Certified correlations of the spin-(1, 1, ½) Heisenberg trimerized chain

Each cell n ∈ ℤ has spins aₙ, bₙ and cₙ of lengths 1, 1 and ½ (ħ = 1), and

H = Σₙ [aₙ·bₙ + bₙ·cₙ + 2 cₙ·aₙ₊₁].

Bound the mean of O = bₙ·cₙ, averaged over n, in every ground state, and then other correlations.

Bounds, including those on probabilities, are rounded outwards (lower ones down, upper ones up). Widths and probabilities come from the printed bounds.

The spectrum of O runs from −1 to 0.5. A matrix-product state of bond dimension χ = 48 has energy at most U = −3.767 per cell. A ground state of H is a trial state for H + tΣₙO, so if that operator's energy is at least L(t), then t⟨O⟩ ≥ L(t) − U.

For t = 1, that operator is the sum of the translates of

K = 0.5 a₁·b₁ + 0.5 a₂·b₂ + 2 b₁·c₁ + 2 c₁·a₂.

The lowest sectors of K begin at −4.525 for total spin ½, −4.012 for 3/2 and −3.178 for 5/2. So ⟨O⟩ ≥ (−4.525 + 3.767)/1 ≥ −0.758.

For t = −1, take

K = a₂·b₂ + 2 c₁·a₂.

The cluster also holds b₁, which this operator leaves free but the sectors count. The sectors of K begin at −2 − √2 ≈ −3.4142 for total spin ½, −2 − √2 ≈ −3.4142 for 3/2, −1.618 for 5/2 and 2 for 7/2. So ⟨O⟩ ≤ (−3.415 + 3.767)/(−1) ≤ −0.352.

Averaged over translations, any state's density matrix on the consecutive sites a₁, b₁, c₁, a₂, b₂, c₂, a₃, b₃ (written a₁…b₃) has equal marginals on its first and last five spins. Minimizing the energy over all such matrices, at round values of t picked with hindsight from the optimization below, gives:

t | L(t) | ⟨O⟩
−1 | −3.415 | ≤ −0.352
−0.5 | −3.569 | ≤ −0.396
−0.2 | −3.7009 | ≤ −0.330
0.2 | −3.9173 | ≥ −0.752
0.5 | −4.105 | ≥ −0.676
1 | −4.451 | ≥ −0.684

With t optimized for each side (in places only coarsely), and shown rounded, the interval closes as follows. Each row rests on separate certificates, which are not printed. Widths are fractions of the operator's spectral range.

best cluster tried of each length, by L(0) | L(0) | best t found (lower, upper) | ⟨O⟩ | width | time
b₁…b₂ | −3.926 | 1.829, −0.959 | −0.887 to −0.353 | 36% | 0.5 s
a₁…b₂ | −3.870 | 1.237, −0.88 | −0.755 to −0.354 | 27% | 0.2 s
a₁…c₂ | −3.870 | 1.237, −0.88 | −0.755 to −0.354 | 27% | 0.3 s
b₁…b₃ | −3.808 | 0.649, −0.521 | −0.677 to −0.391 | 19% | 0.5 s
a₁…b₃ | −3.804 | 0.604, −0.489 | −0.673 to −0.396 | 18% | 3 s

Without any U, a₁…b₃ allows −1 to 0.5; with U = −2.49999 (χ = 1), −1 to 0.472; with U = −3.657 (χ = 2), −0.775 to −0.243; with U = −3.749 (χ = 4), −0.700 to −0.363.

The same method bounds other means. The last two columns, from the density matrix that gives L(0) and from the trial state, are uncertified.

operator | spectral range | proved on a₁…b₃ | width | at L(0) | trial state
aₙ·bₙ | 3 | −1.686 to −1.471 | 7.2% | −1.588 | −1.562
bₙ·cₙ | 1.5 | −0.673 to −0.396 | 18% | −0.542 | −0.503
cₙ·aₙ₊₁ | 1.5 | −0.919 to −0.733 | 12% | −0.837 | −0.851
(aₙ·bₙ)² | 3 | 2.493 to 3.066 | 19% | 2.790 | 2.717
aₙ·cₙ | 1.5 | 0.202 to 0.415 | 14% | 0.321 | 0.291
bₙ·aₙ₊₁ | 3 | 0.481 to 0.847 | 12% | 0.684 | 0.633
cₙ·bₙ₊₁ | 1.5 | 0.410 to 0.497 | 5.8% | 0.467 | 0.457
aₙ·aₙ₊₁ | 3 | −0.800 to −0.264 | 18% | −0.537 | −0.466
bₙ·bₙ₊₁ | 3 | −1.053 to −0.612 | 15% | −0.847 | −0.745

These averages over n have consequences. The spins aₙ and bₙ are entangled for at least some n, as −1.471 < −1, the limit for separable states. The spins bₙ and cₙ add up to ½ with mean probability 59.7 to 78.2%. The spins cₙ and aₙ₊₁ are entangled for at least some n, as −0.733 < −0.5.